A donor in a parabolic dot and a tilted magnetic field

The dot has frequency 1 along an axis at sin²θ = 0.36 to z, and 0.25 across it, and B = 1 lies along z. In effective atomic units and without spin, H = ½(p + A)² + 0.2x² + 0.03125y² + 0.33125z² + 0.45xz − 1/r, with A = (−½y, ½x, 0). Enclose E, the lowest level with even parity under inversion, in the 3D continuum.

Bounds, including intermediate ones, are rounded outwards (lower ones down, upper ones up). Gaps and percentages come from the printed numbers.

Expanded, H = H₀ − 1/r with H₀ = ½p² + 0.325x² + (5/32)y² + 0.33125z² + 0.45xz + ½L_z. Its normal modes have Ω⁶ − 2.125Ω⁴ + 0.79140625Ω² − 1/256 = 0, or Ω = 0.07073, 0.6888 and 1.283. So its spectrum in the sector starts at E₀ ≈ 1.021.

By the diamagnetic inequality, 0.36(p + A)² − 1/r ≥ −0.5/0.72. The rest of H is at least 0.447, so E ≥ −0.248. Giving 0.095p² to the attraction puts its level n = 1 at −0.5/0.19. Then H₀ − 0.095p² has Ω⁶ − 1.81625Ω⁴ + 0.5547Ω² − 4.849e-5 = 0, or Ω = 0.009351, 0.6232 and 1.195, so it's at least 0.913. Together, E ≥ −1.719. From above, the trial function e^(−λr) with nℓ, m = 1s, 0 has ⟨H⟩ = 0.5λ² − λ + 0.8125/λ², and λ = 1.5 gives E ≤ −0.013.

To prove E ≥ ε, show that H − ε has no negative eigenvalue. For a share t of the kinetic energy, write H − ε = [t(p² + λ²)/2 − 1/r] + W. The bracket is diagonal in the Sturmians, which are Coulomb functions with the common exponent λ and ⟨1/r⟩ = 1. Its entries are tλn − 1, with n = radial nodes + ℓ + 1, so only the first few are negative. If W ≥ 0, then W ≥ WP(PWP)⁻¹PW for any projector P (Aronszajn), and with P on a few Sturmians that leaves a finite matrix. For one function φ, with w = ⟨s, Wφ⟩ on each Sturmian s, the determinant changes sign, so that one negative eigenvalue is lifted, if ⟨φ, Wφ⟩ + Σw²/(tλn − 1) < 0. Sturmians left out of a table have w = 0.

Take t = 0.2, λ = 3.5 and ε = −0.33. Then H₀ − 0.1p² has Ω⁶ − 1.8Ω⁴ + 0.5435Ω² = 0, or Ω = 0, 0.619487 and 1.19006, so it's at least 0.90477. That is at least ε + tλ²/2 = 0.895, so W ≥ 0. For the single Sturmian φ with nℓ, m = 1s, 0, which L_z annihilates,
  Wφ = [2.8/r − 5.795 + 0.325x² + (5/32)y² + 0.33125z² + 0.45xz]φ.
The table has each operator's element between s and φ at λ = 1. By scaling, w is their sum with the weights −5.795/3.5 ≈ −1.6557, 0.325/3.5³ ≈ 0.0075802, 0.15625/3.5³ ≈ 0.0036443, 0.33125/3.5³ ≈ 0.0077259 and 0.45/3.5³ ≈ 0.010496, plus 2.8 for s = φ.
s (nℓ, m) | overlap | x² | y² | z² | xz | w | tλn − 1 | w²/(tλn − 1)
1s, 0 | 1 | 1 | 1 | 1 | 0 | 1.163 | −0.3 | −4.509
2s, 0 | −√2/2 | −3√2/2 | −3√2/2 | −3√2/2 | 0 | 1.131 | 0.4 | 3.198
3s, 0 | 0 | √3 | √3 | √3 | 0 | 0.03282 | 1.1 | 9.8e-4
3d, 2 | 0 | 3/2 | −3/2 | 0 | 0 | 0.005904 | 1.1 | 3.2e-5
3d, 1 | 0 | 0 | 0 | 0 | −3/2 | −0.01574 | 1.1 | 2.3e-4
3d, 0 | 0 | −√6/2 | −√6/2 | √6 | 0 | 0.005177 | 1.1 | 2.4e-5
3d, −1 | 0 | 0 | 0 | 0 | 3/2 | 0.01574 | 1.1 | 2.3e-4
3d, −2 | 0 | 3/2 | −3/2 | 0 | 0 | 0.005904 | 1.1 | 3.2e-5
4s, 0 | 0 | −1/2 | −1/2 | −1/2 | 0 | −0.009475 | 1.8 | 5.0e-5
4d, 2 | 0 | −√6/4 | √6/4 | 0 | 0 | −0.002410 | 1.8 | 3.2e-6
4d, 1 | 0 | 0 | 0 | 0 | √6/4 | 0.006427 | 1.8 | 2.3e-5
4d, 0 | 0 | 1/2 | 1/2 | −1 | 0 | −0.002114 | 1.8 | 2.5e-6
4d, −1 | 0 | 0 | 0 | 0 | −√6/4 | −0.006427 | 1.8 | 2.3e-5
4d, −2 | 0 | −√6/4 | √6/4 | 0 | 0 | −0.002410 | 1.8 | 3.2e-6
The last column and ⟨φ, Wφ⟩ = 1.163 add up to −0.15 < 0. That lifts the bracket's only negative entry, so E ≥ −0.33.

A mixture φ = Σ c·s does better, at t = 0.14, λ = 4 and ε = −0.21. Then H₀ − 0.07p² has Ω⁶ − 1.8975Ω⁴ + 0.61251Ω² − 4.9282e-4 = 0, or Ω = 0.0284008, 0.641354 and 1.21875, so it's at least 0.94425. That covers ε + tλ²/2 = 0.91. With ⟨X⟩ for ⟨s, Xφ⟩ at λ = 4,
  w = ⟨s, Wφ⟩ = 3.44·n·c − 7.79⟨1⟩ + 0.325⟨x²⟩ + 0.15625⟨y²⟩ + 0.33125⟨z²⟩ + 0.45⟨xz⟩, as L_z annihilates φ.
s (nℓ, m) | c | ⟨1⟩ | ⟨x²⟩ | ⟨y²⟩ | ⟨z²⟩ | ⟨xz⟩ | w | tλn − 1 | w²/(tλn − 1)
1s, 0 | 8 | 2.53033 | 0.224437 | 0.224437 | 0.224437 | 0 | 7.9911 | −0.44 | −145.13
2s, 0 | −3 | −2.9142 | −0.59329 | −0.59329 | −0.59329 | 0 | 1.5796 | 0.12 | 20.793
3s, 0 | 0 | 0.91856 | 0.67579 | 0.67579 | 0.67579 | 0 | −6.6065 | 0.68 | 64.185
3d, 2 | 0 | 0 | 0.43609 | −0.43609 | 0 | 0 | 0.073590 | 0.68 | 0.00796
3d, 1 | 0 | 0 | 0 | 0 | 0 | −0.43609 | −0.19624 | 0.68 | 0.0566
3d, 0 | 0 | 0 | −0.35607 | −0.35607 | 0.71214 | 0 | 0.064538 | 0.68 | 0.00613
3d, −1 | 0 | 0 | 0 | 0 | 0 | 0.43609 | 0.19624 | 0.68 | 0.0566
3d, −2 | 0 | 0 | 0.43609 | −0.43609 | 0 | 0 | 0.073590 | 0.68 | 0.00796
4s, 0 | 0 | 0 | −0.36081 | −0.36081 | −0.36081 | 0 | −0.29316 | 1.24 | 0.0693
4d, 2 | 0 | 0 | −0.32012 | 0.32012 | 0 | 0 | −0.054020 | 1.24 | 0.00235
4d, 1 | 0 | 0 | 0 | 0 | 0 | 0.32012 | 0.14405 | 1.24 | 0.0167
4d, 0 | 0 | 0 | 0.261374 | 0.261374 | −0.522748 | 0 | −0.047374 | 1.24 | 0.00181
4d, −1 | 0 | 0 | 0 | 0 | 0 | −0.32012 | −0.14405 | 1.24 | 0.0167
4d, −2 | 0 | 0 | −0.32012 | 0.32012 | 0 | 0 | −0.054020 | 1.24 | 0.00235
5s, 0 | 0 | 0 | 0.074116 | 0.074116 | 0.074116 | 0 | 0.060219 | 1.8 | 0.00201
5d, 2 | 0 | 0 | 0.075946 | −0.075946 | 0 | 0 | 0.012816 | 1.8 | 9.12e-5
5d, 1 | 0 | 0 | 0 | 0 | 0 | −0.075946 | −0.034176 | 1.8 | 6.49e-4
5d, 0 | 0 | 0 | −0.062010 | −0.062010 | 0.12402 | 0 | 0.011239 | 1.8 | 7.02e-5
5d, −1 | 0 | 0 | 0 | 0 | 0 | 0.075946 | 0.034176 | 1.8 | 6.49e-4
5d, −2 | 0 | 0 | 0.075946 | −0.075946 | 0 | 0 | 0.012816 | 1.8 | 9.12e-5
Here Σ cw = 59.19 and the last column sums to −59.90. Their total is negative, so E ≥ −0.21.

Now P takes all Sturmians with n ≤ N. The upper bound is Rayleigh–Ritz's in the same shells, with its own λ, and both are checked in interval arithmetic.
N | functions | λ | t | lower | upper | gap/binding | seconds, given λ
1 | 1 | 3.5 | 0.2 | −0.33 | −0.013 | 0.29 | 0.02
2 | 2 | 3.5 | 0.173 | −0.141 | −0.054 | 0.079 | 0.02
3 | 8 | 3.5 | 0.1668 | −0.0934 | −0.0758 | 0.016 | 0.04
5 | 29 | 3.5 | 0.1655 | −0.08453 | −0.08349 | 9.4e-4 | 0.05
7 | 72 | 3.5 | 0.1654 | −0.083876 | −0.083804 | 6.5e-5 | 0.1
10 | 190 | 3.5 | 0.1654 | −0.08382819 | −0.08382698 | 1.1e-6 | 0.5
14 | 504 | 4 | 0.12 | −0.0838273238 | −0.0838273148 | 8.1e-9 | 1
With E₀ ≈ 1.02117167207, the binding energy obeys 1.1049989868 ≤ E₀ − E ≤ 1.1049989959, and relative gaps use its lower end. The earlier lower bounds fall short of the best upper one by 15% (diamagnetic inequality), 148% (shared kinetic energy), 22% (one-function projection) and 11% (mixture). For a host like InAs (mass 0.023, permittivity 15) the energy unit is 2.78 meV, so this level lies about 3.07 meV below E₀ at 0.553 T.

Perturbation theory from −1/2 adds 0.8125 at first order, and −2.366 (ℓ = 0) and −929/1536 (ℓ = 2) at second order. Its total, −2.66, is below the best lower bound by 233% of the binding energy.

Keeping only the lowest angular momenta, at N = 7 and the same λ, with t searched afresh:
max ℓ | its weight in ψ at N = 14 (uncertified) | lower | upper
0 | 0.98898 | −0.0883 | −0.062
2 | 0.01078 | −0.08400 | −0.08311
4 | 2.4e-4 | −0.083879 | −0.083783

The best Ritz function's moments (uncertified), with the first trial's in brackets, are ⟨1/r⟩ ≈ 1.38 (1.50), ⟨x²⟩ ≈ 0.407 (0.444), ⟨y²⟩ ≈ 0.465 (0.444), ⟨z²⟩ ≈ 0.411 (0.444), ⟨xz⟩ ≈ −0.0816 (0) and ⟨L_z⟩ ≈ −0.00650 (0).

Varying a factor on the confining frequencies:
factor | E₀ | binding at least | at most
0.3 | 0.6346 | 0.935 | 0.955
0.7 | 0.8455 | 1.0382 | 1.0383
1 | 1.021 | 1.1049 | 1.1050
1.4 | 1.272 | 1.1879 | 1.1880

The sector's lowest level of H + gz² is concave in g, and its slope is the mean ⟨z²⟩. So the chords between lower bounds at ±g and E ≤ −0.0838273148 enclose that mean.
g | lower at g | lower at −g | mean ≥ | ≤
0.009 | −0.0801443752 | −0.0875498031 | 0.4092 | 0.4137
0.0009 | −0.0834572777 | −0.0841977652 | 0.41115 | 0.41162
0.00009 | −0.0837903015 | −0.0838643501 | 0.41125 | 0.41151